Bottom of the lowest band, from local energies, in a hexagonal lattice with plane group p3m1

A particle in the infinite continuum has H = −∇² + V, where

V = C₁ − 0.6 C₂
C₁ = cos x + cos y + cos(x − y)
C₂ = sin 2x − sin 2y − sin(2x − 2y)

The coordinates are the phases bᵢ·r of the cell's reciprocal basis, so ∇² = ∂x² + ∂x∂y + ∂y², with energies in units of ħ²b₁²/2m. Reciprocal vectors G = (h, j) have integer entries, and |G|² = h² + hj + j². Bound the least energy E₀, which is measured from V's mean.

Bounds are rounded outwards (lower ones down, upper ones up). Percentages come from the printed numbers.

Term by term V ≥ −(1×3 + 0.6×3) = −4.8, and subdividing the cell proves V ≥ v = −3.06. To improve on E₀ ≥ −3.06, write H = (∇ + ∇S)†·(∇ + ∇S) + ε, with S real and periodic. Here ε = V + ∇²S − |∇S|² is the local energy of exp(−S). The first term is nonnegative and annihilates exp(−S), so min ε ≤ E₀ ≤ max ε (Barta).

Build S from C₁ and C₂. Each symmetrized wave C below has −∇²C = tC, so its coefficient in ∇Cᵢ·∇Cⱼ is that in CᵢCⱼ times (tᵢ + tⱼ − t)/2.

wave | t | size at most
C₁ | 1 | 3
C₂ | 4 | 3
C₃ = sin x − sin y − sin(x − y) | 1 | 3
C₄ = cos(2x − y) + cos(x − 2y) + cos(x + y) | 3 | 3
C₅ = cos 2x + cos 2y + cos(2x − 2y) | 4 | 3
C₆ = sin(3x − 2y) − sin(3x − y) + sin(2x − 3y) − sin(2x + y) − sin(x − 3y) + sin(x + 2y) | 7 | 6
C₇ = sin 3x − sin 3y − sin(3x − 3y) | 9 | 3
C₈ = cos(4x − 2y) + cos(2x − 4y) + cos(2x + 2y) | 12 | 3
C₉ = cos 4x + cos 4y + cos(4x − 4y) | 16 | 3

C₁² = 3/2 + C₁ + C₄ + (1/2) C₅, so |∇C₁|² = 3/2 + (1/2) C₁ − (1/2) C₄ − (1/2) C₅
C₁C₂ = (1/2) C₃ − (1/2) C₆ + (1/2) C₇, so ∇C₁·∇C₂ = C₃ + (1/2) C₆ − C₇
C₂² = 3/2 − C₅ + C₈ − (1/2) C₉, so |∇C₂|² = 6 − 2 C₅ − 2 C₈ + 2 C₉

For S = s₁C₁ + s₂C₂, ε has mean −1.5 s₁² − 6 s₂², and its terms include C₁ times 1 − s₁ − 0.5 s₁² and C₂ times −0.6 − 4 s₂.

The coefficients 1 and −0.15 would make ∇²S cancel V. Tuned for a term-by-term estimate, S = 0.05 C₁ − 0.15 C₂ gives
ε = −0.13875 + 0.94875 C₁ + 0.015 C₃ + 0.00125 C₄ + 0.04625 C₅ + 0.0075 C₆ − 0.015 C₇ + 0.045 C₈ − 0.045 C₉.
The waves add up to at most 3.3938 in size, so E₀ ≥ −3.533, which is no better than v.

Tuned for the true minimum, S = 0.55 C₁ − 0.09 C₂ gives
ε = −0.50235 + 0.29875 C₁ − 0.24 C₂ + 0.099 C₃ + 0.15125 C₄ + 0.16745 C₅ + 0.0495 C₆ − 0.099 C₇ + 0.0162 C₈ − 0.0162 C₉.
At (π, π/2), ε ≈ −1.278, and subdivision proves −1.335 ≤ ε ≤ 1.36 everywhere.

Since min ε is concave in S, it can be maximized numerically, and then proved by subdivision. The listed waves join S in order of their terms' sizes in the last ε above. The shortfall is measured from the upper end of −0.8738 ≤ E₀ ≤ −0.8737, which Ritz's method and a Schur complement give in 501 fully symmetric functions (the ground state is positive, so it has that symmetry).

waves in S | rounded coefficients of C₁, C₂ | E₀ ≥ | relative shortfall | time
C₁ and C₂ | 0.55, −0.091 | −1.335 | 53% | 23 ms
+ C₄, C₅ | 0.53, −0.082 | −1.157 | 32% | 39 ms
+ C₃, C₆, C₇ | 0.62, −0.095 | −0.947 | 8.4% | 64 ms
+ C₈, C₉ | 0.61, −0.095 | −0.946 | 8.3% (little gain) | 86 ms
+ 9 more from the previous row's ε | 0.58, −0.095 | −0.908 | 3.9% | 0.5 s
+ 18 more from the previous row's ε | 0.61, −0.100 | −0.897 | 2.7% | 4.6 s

Add one wave to C₁ and C₂ and optimize again, for six of the seven others. C₃ with a rounded coefficient of 0.24 gives E₀ ≥ −1.103 (removing 50% of the shortfall), C₄ with −0.12 gives −1.216 (26%), C₅ with 0.049 gives −1.165 (37%), C₇ with −0.014 gives −1.156 (39%) and C₈ with 0.0027 gives −1.318 (3.7%). C₆ removes little or nothing.

Second-order perturbation theory gives −1²×(3/2)/1 − 0.6²×(3/2)/4 ≈ −1.635, which is provably too low, by about 87% of |E₀|.